Confining the equilibrium size of ¹A₁ in two electrons on charges 1, 1/3, 1/3 and 1/3 (regular tetrahedron)

Two electrons move in the continuum around fixed point charges: X(1), X(2), X(3) and X(4) form a regular tetrahedron of edge R. In atomic units Ĥ = h₁ + h₂ + 1/r₁₂ + C/R, with h = −∇²/2 − 1/r_X(1) − (1/3)/r_X(2) − (1/3)/r_X(3) − (1/3)/r_X(4). Here C/R is the centres' exact repulsion, so C is 3·(1/9)/1 + 3·(1/3)/1 ≈ 1.333. The point group is C3v, with X(1) at (0, 0, 0.41)R, X(2) at (0.58, 0, −0.41)R, X(3) at (−0.29, 0.50, −0.41)R and X(4) at (−0.29, −0.50, −0.41)R. E(R) is the lowest level in ¹A₁ (totally symmetric). Where is its minimum, with the shape held fixed?

Bounds are rounded outwards (lower ones down, upper ones up), C is rounded down in the bound for small R, and each chord's constant term comes from its rounded slope. Gaps and percentages come from the printed numbers, and the gaps are rounded up.

At each size, h is replaced by certified lower bounds on its levels, and 1/r₁₂ by the smaller (Q r₁₂ Q)⁻¹ on a set Q of orbital pairs. That is Bazley's lower bound on E, and it also gives a ρ below the next level. A normalized ψ of K correlated Gaussians gives the upper bound λ, with residual r = (Ĥ − λ)ψ. For a shift c that makes Ĥ + c positive, (Ĥ − E)(Ĥ − ρ)/(Ĥ + c) ≥ 0. This weighted form of Temple's inequality puts E within the gap μ(ρ + c)/(ρ − λ) of λ, for a certified μ ≥ ⟨r|(Ĥ + c)⁻¹|r⟩, rounded up far enough to cover the rounding of λ. An uncertified scan with a small basis locates the well and guides the choice of sizes. At R = 1.85, where ρ = −0.493 and c = 2.94:

K | λ | weighted gap
8 | −0.8097 | 0.00582·2.447/0.3167 ≤ 0.0450
16 | −0.81188 | 0.00112·2.447/0.31888 ≤ 0.00860
32 | −0.81229 | 0.000168·2.447/0.31929 ≤ 0.00129
64 | −0.812358 | 1.57×10⁻⁵·2.447/0.319358 ≤ 0.000121
128 | −0.8123639 | 1.73×10⁻⁶·2.447/0.3193639 ≤ 0.0000133
256 | −0.81236450 | 2.47×10⁻⁷·2.447/0.31936450 ≤ 0.00000190

The well's lowest upper bound is U = −0.81236450, at R = 1.85. Other sizes, each with its own c, can do with fewer Gaussians where they lie well above that:

R | Bazley | ρ | K | λ | weighted gap | best lower bound L | seconds
0.6 | −0.1428 | 0.438 | 8 | −0.1110 | 0.00805·3.916/0.5490 ≤ 0.0575 | −0.1428 | 5.7
1.3 | −0.7910 | −0.376 | 32 | −0.769225 | 0.000133·2.759/0.393225 ≤ 0.000934 | −0.770159 | 8.3
1.67 | −0.8269 | −0.466 | 64 | −0.809381 | 1.40×10⁻⁵·2.516/0.343381 ≤ 0.000103 | −0.809484 | 13
1.79 | −0.8283 | −0.486 | 128 | −0.8120953 | 1.68×10⁻⁶·2.47/0.3260953 ≤ 0.0000128 | −0.8121081 | 39
1.828 | −0.8284 | −0.490 | 256 | −0.81233831 | 2.51×10⁻⁷·2.461/0.32233831 ≤ 0.00000192 | −0.81234023 | 160
1.839 | −0.8281 | −0.491 | 256 | −0.81236140 | 2.71×10⁻⁷·2.464/0.32136140 ≤ 0.00000208 | −0.81236348 | 170
1.85 | −0.8281 | −0.493 | 256 | −0.81236450 | 2.47×10⁻⁷·2.447/0.31936450 ≤ 0.00000190 | −0.81236640 | 170
1.854 | −0.8280 | −0.493 | 256 | −0.81236080 | 2.33×10⁻⁷·2.448/0.31936080 ≤ 0.00000179 | −0.81236259 | 160
1.867 | −0.8280 | −0.495 | 256 | −0.81233134 | 3.06×10⁻⁷·2.451/0.31733134 ≤ 0.00000237 | −0.81233371 | 160
1.91 | −0.8272 | −0.500 | 128 | −0.8120544 | 1.66×10⁻⁶·2.442/0.3120544 ≤ 0.0000130 | −0.8120674 | 50
2.05 | −0.8238 | −0.513 | 64 | −0.809554 | 1.63×10⁻⁵·2.397/0.296554 ≤ 0.000132 | −0.809686 | 19
2.5 | −0.8040 | −0.539 | 32 | −0.79202 | 0.000178·2.328/0.25302 ≤ 0.00164 | −0.79366 | 8.6
4 | −0.7325 | −0.592 | 16 | −0.7216 | 0.00123·2.005/0.1296 ≤ 0.0191 | −0.7325 | 5.7
8.5 | −0.6313 | −0.617 | 8 | −0.619 | 0.00645·2.367/0.002 ≤ 7.634 | −0.6313 | 7.2

Scaling lengths by R turns R²Ĥ into a kinetic energy plus R times a fixed potential, so R²E is concave and lies above its chords. Between sizes a and b, R²(E − U) is therefore at least its own chord less |U|(R − a)(b − R). Give each size with L > U the reach w = R√((L − U)/|U|), rounded down. By Cauchy–Schwarz, E stays above U between two sizes whose reaches add up to more than the step between them:

R | L − U | w | w + next w, against the step
0.6 | 0.66956450 | 0.544 | 0.84 > 0.7
1.3 | 0.04220550 | 0.296 | 0.3954 > 0.37
1.67 | 0.00288050 | 0.0994 | 0.1312 > 0.12
1.79 | 0.00025640 | 0.0318 | 0.04179 > 0.038
1.828 | 0.00002427 | 0.00999 | 0.01205 > 0.011
1.839 | 0.00000102 | 0.00206 | —
1.85 | −0.00000190 | no reach | —
1.854 | 0.00000191 | 0.00284 | 0.01424 > 0.013
1.867 | 0.00003079 | 0.0114 | 0.0479 > 0.043
1.91 | 0.00029710 | 0.0365 | 0.1535 > 0.14
2.05 | 0.00267850 | 0.117 | 0.496 > 0.45
2.5 | 0.01870450 | 0.379 | 1.629 > 1.5
4 | 0.07986450 | 1.25 | 5.26 > 4.5
8.5 | 0.18106450 | 4.01 | —

For small R, uniting the centres and dropping the electrons' repulsion (1s², charge 2) gives E ≥ −4 + 1.3333/R, which is at least −0.67 up to R = 0.4. Its reach there is 0.167, and 0.711 > 0.2 joins it to R = 0.6. Over R ≤ 8.5, then, E is lowest between R = 1.839 and 1.854 (±0.41%), which proves a local minimum. The chords there, rounded down to R²E ≥ 2.76545318 − 2.99771740R and 2.78027854 − 3.00573111R, keep E above −0.8123723 and −0.8123665, so that minimum is in [−0.8123723, −0.81236450]. Reaching R = 8.5 from there costs at least 0.18106450. The minimum is between 0.25680894 and 0.2568168 below separated centres with one 1s electron on a charge 1 and one 1s electron on a charge 1/3 (−1/2 − 1/18 = −5/9), a depth known to ±0.0015%. Other ways of breaking up, or of changing shape, may lie lower. Bazley's bounds alone first exceed U at R = 1.3 and 2.5, going outwards.